Ranking 5 shapes of H₅⁴⁺

Shape I: Sites 1–5 are fixed at (0,1,1), (1,1,0), (2,1,1), (3,0,1) and (3,2,1), in units of 1.6/√2.
Shape II: Sites 1–5 are fixed at (0,0,0), (0,1,1), (1,0,1), (2,1,1) and (3,2,1), in units of 1.6/√2.
Shape III: Sites 1–5 are fixed at (0,1,1), (1,0,0), (1,0,2), (2,1,1) and (3,2,2), in units of 1.6/√3.
Shape IV: Sites 1–5 are fixed at (0,0,2), (1,1,1), (2,2,0), (3,3,1) and (4,4,2), in units of 1.6/√3.
Shape V: Sites 1–5 are fixed at (0,0,0), (0,0,2), (1,0,1), (2,1,1) and (3,2,1), in units of 1.6/√2.
Each site holds a proton. An electron in ℝ³ has H = −½Δ − Σ Zᵢ/rᵢ in atomic units, Zᵢ being the 5 charges and rᵢ its distances to them. How do I, II, III, IV and V rank by the ground energy E, and by E + U with the nuclear repulsion U?

Bounds are rounded outwards (lower ones down, upper ones up). Differences and the percentage come from the printed bounds.

First, each one's point group, its repulsion, and the upper bound from an atomic orbital exp(−Zᵢrᵢ) on the best site:
I (Cs): U = 4/1.6 + 2/√5.12 + 2/√7.68 + 2/√12.8 is in [4.6645, 4.6646]. Site 3 feels the potential 3/1.6 + 1/2.26 ≈ 2.32, and gives E ≤ −2.60.
II (C₁): U = 5/1.6 + 1/√5.12 + 1/√7.68 + 1/3.2 + 1/√12.8 + 1/√17.92 is in [4.7560, 4.7561]. Site 3 feels the potential 3/1.6 + 1/3.2 ≈ 2.19, and gives E ≤ −2.48.
III (C₁): U = 5/1.6 + 2/√(10.24/3) + 1/√(20.48/3) + 1/√(28.16/3) + 1/3.2 is in [5.2291, 5.2292]. Site 4 feels the potential 3/1.6 + 1/1.85 ≈ 2.42, and gives E ≤ −2.67.
IV (C₂v): U = 4/1.6 + 1/√(20.48/3) + 2/3.2 + 2/√(48.64/3) + 1/√(81.92/3) is in [4.1957, 4.1958]. Site 2 feels the potential 2/1.6 + 1/2.61 + 1/4.03 ≈ 1.88, and gives E ≤ −2.24.
V (Cs): U = 4/1.6 + 1/√5.12 + 2/√7.68 + 1/3.2 + 2/√17.92 is in [4.4485, 4.4486]. Site 3 is as in II.

By Lieb's monotonicity theorem, E can't fall if none of the 10 distances shrinks.
E(I) ≤ E(V): sending I's sites 1–5 to V's 5, 4, 3, 1, 2 stretches R₁₃ from 2.26 to 3.2, R₁₄ from 3.58 to 4.23 and R₁₅ from 3.58 to 4.23.
E(II) ≤ E(IV): going from one to the other stretches R₁₃ from 1.6 to 3.2, R₁₄ from 2.77 to 4.03, R₁₅ from 4.23 to 5.23, R₂₄ from 2.26 to 2.61 and R₂₅ from 3.58 to 4.03.
E(II) ≤ E(V): going from one to the other stretches R₁₂ from 1.6 to 2.26, R₂₄ from 2.26 to 2.77 and R₂₅ from 3.58 to 4.23.
E(III) ≤ E(IV): sending III's sites 1–5 to IV's 2, 1, 3, 4, 5 stretches R₁₄ from 1.85 to 2.61, R₁₅ from 3.06 to 4.03, R₂₃ from 1.85 to 3.2, R₂₄ from 1.6 to 4.03, R₂₅ from 3.2 to 5.23 and R₃₅ from 2.61 to 3.2.

Write E = −k²/2. Relative to −½Δ + k²/2, each k/rᵢ has the eigenvalue 1/n on the nth shell of Sturmians (hydrogen orbitals with exponent k) about its site. Raising these to 1/(N+1) past shell N can only strengthen the attraction, and dropping them only weaken it, so finite matrices enclose E (Birman–Schwinger). The table has these enclosures, and how many of the 10 pairs they order.
N | I | II | III | IV | V | by E | by E+U | time
2 | [−3.19, −1.94] | [−3.25, −2.02] | [−3.36, −2.27] | [−3.11, −1.70] | [−3.16, −1.85] | 0 | 0 | 0.2 s
4 | [−2.84, −2.69] | [−2.88, −2.65] | [−3.10, −2.97] | [−2.60, −2.30] | [−2.75, −2.52] | 6 | 4 | 0.2 s
6 | [−2.809, −2.781] | [−2.835, −2.789] | [−3.076, −3.052] | [−2.546, −2.483] | [−2.707, −2.661] | 9 | 10 | 0.4 s
9 | [−2.8022, −2.7932] | [−2.826, −2.814] | [−3.0704, −3.0627] | [−2.533, −2.517] | [−2.698, −2.686] | 10 | 10 | 3.6 s

With the best bounds above, the differences in E are II − III in [0.236, 0.257], I − II in [0.011, 0.033], V − I in [0.095, 0.117] and IV − V in [0.153, 0.181]. So III < II < I < V < IV. The widest enclosure is 3.0% of the least difference between III and IV, 0.5297. The single orbitals wrongly put I below II. The differences in E + U are V − IV in [0.071, 0.100], I − V in [0.099, 0.121], II − I in [0.058, 0.080] and III − II in [0.216, 0.237]. So IV < V < I < II < III.